Certifying the spin gap of butalene in the extended Hubbard model

The molecule is C₆H₄, with the SMILES C1=CC2=C1C=C2. Its six carbons, numbered in that order, have one π orbital each, and the seven bonds are 1–2–3–4–5–6, 1–4 and 3–6. The Hamiltonian is H = −t Σ hᵢⱼ + U Σ nᵢ↑nᵢ↓ + V Σ (nᵢ − 1)(nⱼ − 1), where hᵢⱼ = Σσ (c†ᵢσ cⱼσ + h.c.) hops along a bond. Here t = 1, U = 4 and V = 1 on the bonds, so energies are in units of t.

For six π electrons in this finite lattice model, E(S) is the lowest energy with total spin S. Which spin lies lowest, and by how much?

Bounds are rounded outwards (lower ones down, upper ones up, after a tiny safety margin that can shift even round values). Gaps and percentages come from the rounded numbers.

The Hückel levels are ±2.414, ±1 and ±0.414, so six free electrons close a shell below a gap of 0.828. Atom by atom, the frontier orbitals are (0.35, −0.35, −0.50, 0.50, 0.35, −0.35) at −0.414 and (0.35, 0.35, −0.50, −0.50, 0.35, 0.35) at 0.414. Atoms 1, 3 and 5 form one sublattice, against three in the other, so Ovchinnikov's rule suggests S = 0.

S | multiplets | free electrons | E(S) ≤ (numerical eigenvector)
0 | 175 | −7.66 | −4.194
1 | 189 | −6.83 | −3.719
2 | 35 | −4.83 | −2.621
3 | 1 | 0.00 | 0.001

The trial states suggest Δ = E(1) − E(0) ≈ 0.475, but a positive lower bound on Δ needs a lower bound on E(1) above −4.194. We minimize ⟨H⟩ over moments for which ⟨A†B⟩ is a positive semidefinite matrix, and verify the dual solution in interval arithmetic. The sector enters as ⟨A†Z⟩ = 0 for Z = Σnᵢ − 6 and the total Sᶻ − S and S⁺, which annihilate a multiplet's top state. Moments are averaged over particle–hole conjugation and the four permutations of the atoms that preserve H. Rung 0 draws A and B from 1, cᵢσ, nᵢ, nᵢ↑nᵢ↓, cᵢ↑cᵢ↓ and the spins Sᵢ, and each later rung adds a family, all together with adjoints, spin-rotated images and i ↔ j.

rung | added | moments | seconds | E(0) ≥ | E(1) ≥ | Δ ≥ | Δ ≤
0 | – | 30 and 48 | 0.2 | −7.657 | −6.829 | −2.635 | 3.938
1 | nᵢ↓cᵢ↑ on the 6 atoms | 37 and 62 | 0.2 | −5.752 | −5.175 | −0.981 | 2.033
2 | c†c and cc on all 15 pairs (the D, Q and G conditions) | 91 and 191 | 0.5 | −4.369 | −3.796 | 0.398 | 0.650
3 | Sᶻᵢcⱼ↑ + S⁻ᵢcⱼ↓ on the 7 bonds | 111 and 227 | 0.6 | −4.364 | −3.791 | 0.403 | 0.645
4 | nᵢcⱼ↑ on the 7 bonds | 142 and 289 | 0.8 | −4.314 | −3.774 | 0.420 | 0.595
5 | c†ⱼ↓cᵢ↑cᵢ↓ on the 7 bonds | 184 and 372 | 1.1 | −4.288 | −3.770 | 0.424 | 0.569
6 | Sᶻᵢcₖ↑ + S⁻ᵢcₖ↓ on the 6 pairs i, k two bonds apart | 223 and 462 | 1.6 | −4.272 | −3.766 | 0.428 | 0.553
7 | the spin-½ parts of c†cc, one factor per atom, on the 10 connected triples | 373 and 853 | 13 | −4.217 | −3.737 | 0.457 | 0.498

Rung 2 is the first to prove Δ > 0, and the last bracket is 8.6% as wide as the expected gap. For the other spins, rung 1 without the condition on S⁺ gives E(S) ≥ −3.685 for all S ≥ 2. So the ground state is a singlet, as the sublattice count suggested, and these bounds put every other spin at least 0.457 higher. Here the sectors are small enough for verified Cholesky factorizations of H − E. With the numerical eigenvectors they give −4.1949 ≤ E(0) ≤ −4.1948 and −3.7199 ≤ E(1) ≤ −3.7198, so 0.4749 ≤ Δ ≤ 0.4751. The differences of each rung's two lower bounds, 0.577, 0.573, 0.573, 0.540, 0.518, 0.506 and 0.480 from rung 1 on, are only estimates. At rung 7, a rotation-invariant mixture with only ⟨S²⟩ ≥ 2 has 373 moments and gives E(1) ≥ −3.841, a loss of 0.104. Keeping Sᶻ = 1 but dropping the condition on S⁺ gives −3.737, with no loss at these digits.

Some uncertified moments at rung 7, beside the symmetry-averaged trial states', are:

moment | S = 0, optimum | S = 0, trial | S = 1, optimum | S = 1, trial
⟨Sᶻ₁⟩ | 0.000 | 0.000 | 0.132 | 0.128
⟨Sᶻ₃⟩ | 0.000 | 0.000 | 0.236 | 0.244
⟨h₁₂⟩ | 0.917 | 0.927 | 1.113 | 1.132
⟨h₁₄⟩ | 1.092 | 1.094 | 0.703 | 0.699
⟨h₃₄⟩ | 0.228 | 0.218 | 0.688 | 0.681
electrons per orbital at −1.000 | 1.760 | 1.762 | 1.683 | 1.690
electrons per orbital at −0.414 | 1.637 | 1.637 | 1.110 | 1.103
electrons per orbital at 0.414 | 0.363 | 0.363 | 0.890 | 0.897
electrons per orbital at 1.000 | 0.240 | 0.238 | 0.317 | 0.310

For other values of V the first rungs give these lower bounds on Δ.

V | E(0) ≤ | E(1) ≤ | difference | rung 1 | rung 2 | rung 3 | rung 4 | rung 5 | rung 6 | rung 7
0 | −3.619 | −3.222 | 0.397 | −0.116 | 0.304 | 0.325 | 0.340 | 0.344 | 0.352 | 0.376
0.5 | −3.881 | −3.455 | 0.426 | −0.492 | 0.342 | 0.354 | 0.373 | 0.377 | 0.383 | 0.408
2 | −5.685 | −4.391 | 1.294 | −2.050 | 1.103 | 1.103 | 1.106 | 1.112 | 1.119 | 1.253
4 | −17.264 | −9.297 | 7.967 | 0.661 | 7.763 | 7.763 | 7.764 | 7.765 | 7.776 | 7.916